Anticommuting sets for the Majorana–Hubbard model on a graph of six sites and nine bonds

The γᵢ are Hermitian, with γᵢγⱼ + γⱼγᵢ = 2δᵢⱼ, and act on 8 states, of both fermion parities. A string is a Hermitian product such as iγ₁γ₂, and squares to 1. Enclose the lowest eigenvalue E₀ of
  (a) H = −2iγ₁γ₂ − 2iγ₂γ₃ − 2iγ₂γ₄ − 2iγ₂γ₅ − 2iγ₂γ₆ − 2iγ₃γ₄ − 2iγ₃γ₆ − 2iγ₄γ₅ − 2iγ₅γ₆ + γ₃γ₄γ₅γ₆
  (b) H = iγ₁γ₂ + 2iγ₂γ₃ + 2iγ₂γ₄ + 2iγ₂γ₅ + 2iγ₂γ₆ + 2iγ₃γ₄ + 2iγ₃γ₆ + 2iγ₄γ₅ + 2iγ₅γ₆ + 3γ₃γ₄γ₅γ₆

Bounds are rounded outwards (lower ones down, upper ones up). Percentages come from the rounded numbers as printed.

(a) Giving each term its own lowest eigenvalue, E₀ ≥ −19. These terms anticommute:
  iγ₁γ₂ with iγ₂γ₃, iγ₂γ₄, iγ₂γ₅, iγ₂γ₆
  iγ₂γ₃ with iγ₂γ₄, iγ₂γ₅, iγ₂γ₆, iγ₃γ₄, iγ₃γ₆, γ₃γ₄γ₅γ₆
  iγ₂γ₄ with iγ₂γ₅, iγ₂γ₆, iγ₃γ₄, iγ₄γ₅, γ₃γ₄γ₅γ₆
  iγ₂γ₅ with iγ₂γ₆, iγ₄γ₅, iγ₅γ₆, γ₃γ₄γ₅γ₆
  iγ₂γ₆ with iγ₃γ₆, iγ₅γ₆, γ₃γ₄γ₅γ₆
  iγ₃γ₄ with iγ₃γ₆, iγ₄γ₅
  iγ₃γ₆ with iγ₅γ₆
  iγ₄γ₅ with iγ₅γ₆
A sum Σ aP of mutually anticommuting strings squares to Σ a², so it is at least −√(Σ a²). Splitting the terms into such groups,
  −2iγ₁γ₂ − 2iγ₂γ₃ − 2iγ₂γ₄ − 2iγ₂γ₅ − 2iγ₂γ₆ ≥ −√(4 + 4 + 4 + 4 + 4) = −2√5
  −2iγ₃γ₄ − 2iγ₄γ₅ ≥ −√(4 + 4) = −2√2
  −2iγ₃γ₆ − 2iγ₅γ₆ ≥ −√(4 + 4) = −2√2
  γ₃γ₄γ₅γ₆ ≥ −1
and E₀ ≥ −1 − 4√2 − 2√5 ≥ −11.1290.

Putting a = ⟨P⟩ gives Σ⟨P⟩² ≤ 1 on any such set. These inequalities can be added with weights, even where the sets overlap. The weighted sets
  1 × {iγ₂γ₄, iγ₃γ₄, iγ₄γ₅}
  2 × {iγ₁γ₂, iγ₂γ₃, iγ₂γ₄, iγ₂γ₅, iγ₂γ₆}
  1 × {iγ₂γ₃, iγ₃γ₄, iγ₃γ₆}
  1 × {iγ₂γ₅, iγ₄γ₅, iγ₅γ₆}
  1 × {iγ₂γ₆, iγ₃γ₆, iγ₅γ₆}
  1 × {iγ₂γ₃, iγ₂γ₄, iγ₂γ₅, iγ₂γ₆, γ₃γ₄γ₅γ₆}
add up to 2⟨iγ₁γ₂⟩² + 4⟨iγ₂γ₃⟩² + 4⟨iγ₂γ₄⟩² + 4⟨iγ₂γ₅⟩² + 4⟨iγ₂γ₆⟩² + 2⟨iγ₃γ₄⟩² + 2⟨iγ₃γ₆⟩² + 2⟨iγ₄γ₅⟩² + 2⟨iγ₅γ₆⟩² + ⟨γ₃γ₄γ₅γ₆⟩² ≤ 7. By Cauchy–Schwarz, with each squared coupling divided by its coefficient in that sum,
  ⟨H⟩² ≤ 7·(4/2 + 4/4 + 4/4 + 4/4 + 4/4 + 4/2 + 4/2 + 4/2 + 4/2 + 1) = 105,
so E₀ ≥ −√105 ≥ −10.2470.

For an upper bound, start from the state with iγ₁γ₂ = iγ₃γ₄ = iγ₅γ₆ = 1. With c = cos θ and s = sin θ, U = exp(iθG/2) has U†PU = cP + i·sPG if P anticommutes with G. Apply U in turn for
  G = iγ₄γ₆, c₁ = 21/29, s₁ = 20/29
  G = iγ₂γ₆, c₂ = 15/17, s₂ = 8/17
  G = iγ₂γ₃, c₃ = 12/13, s₃ = −5/13
Only products of the fixed strings have nonzero means in the starting state, so ⟨iγ₁γ₂⟩ = c₂c₃ = 180/221, ⟨iγ₂γ₃⟩ = s₁s₂ = 160/493, ⟨iγ₂γ₄⟩ = −c₁s₃ = 105/377, ⟨iγ₂γ₅⟩ = c₁s₂c₃ = 2016/6409, ⟨iγ₂γ₆⟩ = −s₁c₂s₃ = 1500/6409, ⟨iγ₃γ₄⟩ = c₁c₃ = 252/377, ⟨iγ₃γ₆⟩ = s₁c₂c₃ = 3600/6409, ⟨iγ₄γ₅⟩ = s₁ = 20/29, ⟨iγ₅γ₆⟩ = c₁c₂ = 315/493, ⟨γ₃γ₄γ₅γ₆⟩ = −c₂c₃ = −180/221. This gives ⟨H⟩ = −2·(180/221) − 2·(160/493) − 2·(105/377) − 2·(2016/6409) − 2·(1500/6409) − 2·(252/377) − 2·(3600/6409) − 2·(20/29) − 2·(315/493) − 180/221 = −2180/221 ≤ −9.8642.

Hence −10.2470 ≤ E₀ ≤ −9.8642, a gap of 3.9% of the trial energy's depth below the spectrum's mean (at 0). Numerically (uncertified) E₀ ≈ −9.8974, so the lower bound has 91% of the slack. In the numerical ground state the sets have Σ⟨P⟩² ≈ 1.00, 1.00, 0.84, 1.00, 0.84, 1.00. Equality in the bound would need, among other things, ⟨iγ₃γ₆⟩ ≈ 0.68, ⟨iγ₂γ₃⟩ ≈ 0.34 and ⟨iγ₂γ₄⟩ ≈ 0.34, where that state has 0.58, 0.28 and 0.28.

(b) Term by term, E₀ ≥ −20. Grouping the terms,
  2iγ₂γ₃ + 2iγ₂γ₄ + 2iγ₂γ₅ + 2iγ₂γ₆ + 3γ₃γ₄γ₅γ₆ ≥ −√(4 + 4 + 4 + 4 + 9) = −5
  2iγ₃γ₄ + 2iγ₄γ₅ ≥ −√(4 + 4) = −2√2
  2iγ₃γ₆ + 2iγ₅γ₆ ≥ −√(4 + 4) = −2√2
  iγ₁γ₂ ≥ −1
and E₀ ≥ −6 − 4√2 ≥ −11.6569.

The weighted sets
  2 × {iγ₂γ₄, iγ₃γ₄, iγ₄γ₅}
  2 × {iγ₁γ₂, iγ₂γ₃, iγ₂γ₄, iγ₂γ₅, iγ₂γ₆}
  2 × {iγ₂γ₃, iγ₃γ₄, iγ₃γ₆}
  2 × {iγ₂γ₅, iγ₄γ₅, iγ₅γ₆}
  2 × {iγ₂γ₆, iγ₃γ₆, iγ₅γ₆}
  5 × {iγ₂γ₃, iγ₂γ₄, iγ₂γ₅, iγ₂γ₆, γ₃γ₄γ₅γ₆}
add up to 2⟨iγ₁γ₂⟩² + 9⟨iγ₂γ₃⟩² + 9⟨iγ₂γ₄⟩² + 9⟨iγ₂γ₅⟩² + 9⟨iγ₂γ₆⟩² + 4⟨iγ₃γ₄⟩² + 4⟨iγ₃γ₆⟩² + 4⟨iγ₄γ₅⟩² + 4⟨iγ₅γ₆⟩² + 5⟨γ₃γ₄γ₅γ₆⟩² ≤ 15. By Cauchy–Schwarz,
  ⟨H⟩² ≤ 15·(1/2 + 4/9 + 4/9 + 4/9 + 4/9 + 4/4 + 4/4 + 4/4 + 4/4 + 9/5) = 727/6,
so E₀ ≥ −11.0076.

For an upper bound, start from the state with iγ₁γ₂ = iγ₄γ₅ = iγ₃γ₆ = −1. Apply U in turn for
  G = iγ₄γ₆, c₁ = 21/29, s₁ = −20/29
  G = iγ₂γ₃, c₂ = 12/13, s₂ = −5/13
  G = iγ₂γ₆, c₃ = 12/13, s₃ = 5/13
Then ⟨iγ₁γ₂⟩ = ⟨γ₃γ₄γ₅γ₆⟩ = −c₂c₃ = −144/169, ⟨iγ₂γ₃⟩ = −c₁c₂s₃ = −1260/4901, ⟨iγ₂γ₄⟩ = −s₁s₂c₃ = −1200/4901, ⟨iγ₂γ₅⟩ = s₁s₃ = −100/377, ⟨iγ₂γ₆⟩ = c₁s₂ = −105/377, ⟨iγ₃γ₄⟩ = s₁c₂ = −240/377, ⟨iγ₃γ₆⟩ = −c₁c₂c₃ = −3024/4901, ⟨iγ₄γ₅⟩ = −c₁ = −21/29, ⟨iγ₅γ₆⟩ = s₁c₃ = −240/377. This gives ⟨H⟩ = −144/169 + 2·(−1260/4901) + 2·(−1200/4901) + 2·(−100/377) + 2·(−105/377) + 2·(−240/377) + 2·(−3024/4901) + 2·(−21/29) + 2·(−240/377) + 3·(−144/169) ≤ −10.7284.

Hence −11.0076 ≤ E₀ ≤ −10.7284, a gap of 2.6% of the trial energy's depth below the spectrum's mean (at 0). Numerically E₀ ≈ −10.7422, so the lower bound has 95% of the slack. In the ground state the sets have Σ⟨P⟩² ≈ 1.00, 1.00, 0.87, 1.00, 0.87, 1.00. Equality in the bound would need, among other things, ⟨iγ₃γ₆⟩ ≈ −0.68, ⟨iγ₂γ₃⟩ ≈ −0.30 and ⟨iγ₂γ₄⟩ ≈ −0.30, where that state has −0.61, −0.25 and −0.25.